A random-field ferromagnet on the honeycomb lattice, repeating every 24 sites

The infinite honeycomb lattice consists of the integer points (x, y) with x − y not divisible by 3, with metric R² = x² + xy + y². Spins σ = ±1 have H = −Σ J σσ′ − Σ η σ, with bonds on the pairs at R² = 1. The couplings have periods (4,4) and (−3,6). A cell's sites are a (1,0), b (0,1), c (2,1), d (0,2), e (1,2), f (3,2), g (−1,3), h (1,3), i (2,3), j (4,3), k (−1,4), l (0,4), m (2,4), n (3,4), o (−2,5), p (0,5), q (1,5), r (3,5), s (−1,6), t (1,6), u (2,6), v (0,7), w (2,7), x (1,8). Two letters name a bond, which may cross into the next cell. Unless listed, J = 1 and η = 0.

Sample 1: η = −1 on o; η = 1 on n; η = −2 on a, e, s, t; η = 2 on f, k, r; η = 3 on g, l.
Sample 2: η = −1 on c, d, o; η = 1 on b, m; η = −2 on e, r; η = 2 on l, n; η = −3 on i, q; η = 3 on u, v.
Sample 3: η = −1 on a, g, i, w; η = 1 on l, s; η = −2 on b, m, x; η = −3 on h, n; η = 3 on e, f, u.
Sample 4: η = 1 on d, f, m; η = −2 on g, j, l; η = 2 on h, i, w; η = −3 on b, c, p; η = 3 on s.

Bound each sample's ground-state energy per cell, E₀, over all configurations of the infinite lattice.

Per cell, E = −S + 2W, where S is the sum of the strengths |J| and |η|, and W is that sum over the broken (positive) terms. A path of bonds between opposite fields, written [a…b], must break a bond or an end's field. If such paths are weighted so that those through each term add to at most its strength, their total weight is at most W. Those tried here repeat no letter and have at most 6 terms.

Sample 1 has S = 58. Its shortest candidate has 3 terms ([ko]), and the best weights give W ≥ 1. Breaking ko in every cell would pay for it, but gives [abr] no break. Allowing up to 4, 5 terms (11, 33 candidates) gives 8, 9.
The certificate puts weight 1 on [aok], [abr], [ehl], [edg], [lps], [rut], [fvcs], [fxjo], [nmqt]. So E₀ ≥ −58 + 2·9 = −40.
Setting σ = +1 on the whole cell breaks a, e, o, s, t (a single letter is a field), so W = 9 and E₀ = −40. The shortest paths proved 11% of W. A ground state can break terms with spare strength only at zero density, and here these are as, bd, ce, fi, gk, gw, hi, im, jn, kl, nr, pq, tv, uw, wx, g, k, l.

Sample 2 has S = 61. Its shortest candidates have 3 terms ([bd], [br], [cv], [im], [mq], [nr], [ru]), and the best weights give W ≥ 5. Breaking cv, nr, ru, b, m in every cell would pay for these, but gives [ehl] no break. Allowing up to 4, 5 terms (21, 35 candidates) gives 10, 11.
The certificate puts weight 1 on [cv], [mq], [nr], [ru], [bao], [ehl], [imn], [ifv], [lpq], [qtv], [dgwu]. So E₀ ≥ −61 + 2·11 = −39.
Setting σ = +1 only on t, u, v breaks cv, fv, qt, ru, uw, b, l, m, n, so W = 11 and E₀ = −39. The shortest paths proved 45% of W. Strength is spare on as, bd, br, ce, cs, de, fx, gk, hi, jn, jo, jx, kl, ko, ps, tu, wx, e, i, u.

Sample 3 has S = 63. Its shortest candidates have 3 terms ([as], [eh], [fi], [fx], [hl], [uw]), and the best weights give W ≥ 6. Breaking as, eh, fi, fx, hl, uw in every cell would pay for these, but gives [bde] no break. Allowing up to 4, 5 terms (19, 37 candidates) gives 8, 10.
The certificate puts weight 1 on [eh], [fi], [fx], [uw], [bde], [gkl], [nru], [asce], [hlps], [mqtu]. So E₀ ≥ −63 + 2·10 = −43.
Setting σ = +1 only on c, e, f, t, u, v breaks cs, de, eh, fi, fx, qt, ru, uw, l, s, so W = 10 and E₀ = −43. The shortest paths proved 60% of W. Strength is spare on ab, ao, br, cv, dg, fv, gw, hi, im, jn, jo, jx, ko, mn, pq, tv, wx, b, f, h, m, n, x.

Sample 4 has S = 63. Its shortest candidates have 3 terms ([bd], [cs], [dg], [gw], [hl], [ps]), and the best weights give W ≥ 5. Breaking cs, gw, hl, ps, d in every cell would pay for these, but gives [bas] no break. Allowing up to 4, 5 terms (17, 37 candidates) gives 10, 12.
The certificate puts weight 1 on [bd], [cs], [gw], [hl], [ps], [bas], [ceh], [fxj], [mqp], [bruw], [cvfi], [imnj]. So E₀ ≥ −63 + 2·12 = −39.
Setting σ = +1 only on s breaks as, cs, ps, d, f, h, i, m, w, so W = 12 and E₀ = −39. The shortest paths proved 42% of W. Strength is spare on ao, de, dg, gk, hi, jo, kl, ko, lp, nr, qt, tu, tv, wx, g, l, p.

All this took 0.1 s, with the cell's paths already listed.